The transverse-field Ising model on a 6-site fragment of the face-centred cubic lattice, at Γ = 1

With Pauli matrices on 6 sites, H = C − Γ Σ Xᵢ and C = Σ J ZᵢZⱼ over 7 bonds:
J = 1 on 1–3, 1–5, 2–4, 2–5, 3–5, 4–5, 5–6
Bound the lowest energy E₀.

Bounds are rounded outwards (lower ones down, upper ones up), and the values g(b) are rounded down before they are summed. Errors come from the printed bounds.

C is least, −3, in 18 configurations, such as {5} down, which frustrates 1–3, 2–4. So −3 − 6×1 = −9 ≤ E₀ ≤ −6, the energy with every X = 1. Give each site half of its bonds' energy, of size at most ½Σ|J|. Xᵢ anticommutes with that, so E₀ ≥ −√(1² + 0.5²) − 4×√(1² + 1²) − √(1² + 2.5²) ≥ −9.468. That ignores frustration. Sharing out only 0.35C, and bounding the rest by C's minimum, E₀ ≥ −0.65×3 − √(1² + 0.175²) − 4×√(1² + 0.35²) − √(1² + 0.875²) ≥ −8.532.

No off-diagonal element is positive, so E₀ ≥ min Hψ/ψ over configurations, for any ψ > 0 (Barta). Take ψ = r^(C/2) with r = 0.71. If flipping site i raises C by 2bᵢ, then Hψ/ψ = Σ g(bᵢ) with g(b) = −b/2 − 0.71ᵇ, which is at least −2.681 at b = 5, −1.858 at 3, −1.505 at 2, −1.21 at 1, −1 at 0, −0.909 at −1, −0.984 at −2, −1.294 at −3, −3.043 at −5. The worst configuration at each value of C:
C | configurations | down spins of the worst | Hψ/ψ
−3 | 18 | {5} | g(5) + g(1) + 4g(0) ≥ −7.891
−1 | 18 | {1,2} | 2g(2) + 2g(0) + 2g(−1) ≥ −6.828
1 | 12 | {1,2,3,5} | g(2) + g(1) + g(0) + g(−1) + 2g(−2) ≥ −6.592
3 | 12 | {1} | g(2) + g(0) + g(−1) + 2g(−2) + g(−3) ≥ −6.676
5 | 2 | {1…5} | g(1) + 4g(−2) + g(−3) ≥ −6.44
7 | 2 | {} | g(−1) + 4g(−2) + g(−5) ≥ −7.888
So Barta's bound is E₀ ≥ −7.891.

The eigenvector certifies −7.21194 ≤ E₀ ≤ −7.21193. It has mean X ≈ 0.86, and weight ≈ 0.68 on the 18 minima of C. Optimized Barta and Rayleigh bounds, with sizes counted after symmetry, and errors from that upper end relative to the 1.21193 that it gains below −6:
  log ψ ∝ C (1 parameter): −7.891 (56%) and −7.183 (2.4%)
  a weight per bond (3 parameters): −7.516 (25%) and −7.194 (1.5%)
  + ZᵢZⱼ at distance 2 (5 parameters): −7.331 (9.8%) and −7.2106 (0.11%)
  + any function of each bᵢ (8 parameters): −7.2218 (0.81%) and −7.21188 (<0.01%)
Minimizing ⟨H⟩ subject only to ⟨O†O⟩ ≥ 0 needs no enumeration. It gives −7.339 (10%; 18 moments) with O spanned by 1 and single Paulis, −7.339 (10%; 28 moments) with bond ZZ too and −7.2139 (0.16%; 84 moments) with all bond strings.

The two simple lower bounds at other fields, each retuned, with wC shared out among the sites and the rest bounded by C's minimum:
Γ | w | anticommutation ≥ | r | Barta ≥ | E₀ ≤
0.25 | 0.1 | −4.39 | 0.52 | −4.14 | −3.80
3 | 1 | −19.60 | 0.861 | −19.02 | −18.51
10 | 1 | −60.52 | 0.9524 | −60.37 | −60.16